Is the ground state in a magnetic field rotationally symmetric?

(a) A particle in the plane has H = −∇² − BL + B²r²/4 + v, with L its angular momentum, B = 2 and v = r + 1/r². Let E(m) be its lowest energy with L = m. Without a field the ground state has m = 0. Prove or refute that it still has.
(b) As in (a), with B = 4.

Bounds are rounded outwards (lower ones down, upper ones up). Differences and percentages come from the rounded numbers as printed.

(a) For ψ = rᵐe^(imθ)f(r) with m ≥ 0, f is a radial function in 2m + 2 dimensions with V = v + B²r²/4 − mB, and E(−m) = E(m) + 2mB.

For m = 2, V = r² + r − 4 + 1/r². Take f = φ = r² e^(−3r), so that f′/φ = 2/r − 3. Averaging over the normalized φ², ⟨rⁿ⁺¹⟩/⟨rⁿ⟩ = (n + 10)/6, so ⟨1/r²⟩ = 1/2, ⟨1/r⟩ = 2/3, ⟨r⟩ = 5/3 and ⟨r²⟩ = 55/18. Then
  kinetic = ⟨9 − 12/r + 4/r²⟩ = 9 − 8 + 2 = 3
  potential = ⟨r² + r − 4 + 1/r²⟩ = 55/18 + 5/3 − 4 + 1/2 = 11/9
and E(2) ≤ 3 + 11/9 = 38/9 < 4.23.

For m = 0, V = r² + r + 1/r². For real W(r), integrating ‖ψ′ + Wψ‖² by parts gives H = A†A + U, with A = d/dr + W and U = V + div W − W², where div W = W′ + W/r (it is enough to treat ψ that vanish near r = 0). As A†A ≥ 0, E(0) ≥ inf U, and a number lies under U if the difference can be written with no negative term. With W = br + a/r, U = (1 − b²)r² + r + 2b − 2ab + (1 − a²)/r², and inf U is largest near a = −0.801 and b = 1.00. For W = r − 2/(3r),
  div W = 2 and W² = r² − 4/3 + 4/(9r²)
  U = r + 10/3 + 5/(9r²)
  r²(U − 29/6) = r³ − 3r²/2 + 5/9 = (r − 1)²(r + 1/2) + 1/18 ≥ 0
so E(0) ≥ 29/6 > 4.83.

So the claim is false. Uncertified, the levels for m = 0 to 4 are 5.277, 4.251, 4.148, 4.248 and 4.398. The proved E(0) − E(2) ≥ 4.83 − 4.23 = 0.6 is 53% of the numerical difference.

(b) For m = 3, V = 4r² + r − 12 + 1/r². Take f = φ = r³ e^(−5r), so that f′/φ = 3/r − 5. Averaging over the normalized φ², ⟨rⁿ⁺¹⟩/⟨rⁿ⟩ = (n + 14)/10, so ⟨1/r²⟩ = 25/39, ⟨1/r⟩ = 10/13, ⟨r⟩ = 7/5 and ⟨r²⟩ = 21/10. Then
  kinetic = ⟨25 − 30/r + 9/r²⟩ = 25 − 300/13 + 75/13 = 100/13
  potential = ⟨4r² + r − 12 + 1/r²⟩ = 42/5 + 7/5 − 12 + 25/39 = −304/195
and E(3) ≤ 100/13 − 304/195 = 92/15 < 6.14.

For m = 0, V = 4r² + r + 1/r². With W = ar, U = (4 − a²)r² + r + 2a + 1/r², and inf U is largest near a = 1.52. For W = 3r/2,
  div W = 3 and W² = 9r²/4
  U = 7r²/4 + r + 3 + 1/r²
  r²(U − 161/25) = 7r⁴/4 + r³ − 86r²/25 + 1 = (r − 4/5)²(7r²/4 + 19r/5 + 38/25) + 17/625 ≥ 0
so E(0) ≥ 161/25 = 6.44.

So the claim is false. Uncertified, the levels for m = 0 to 5 are 8.926, 6.686, 6.154, 6.035, 6.040 and 6.092. The proved E(0) − E(3) ≥ 6.44 − 6.14 = 0.3 is 10% of the numerical difference.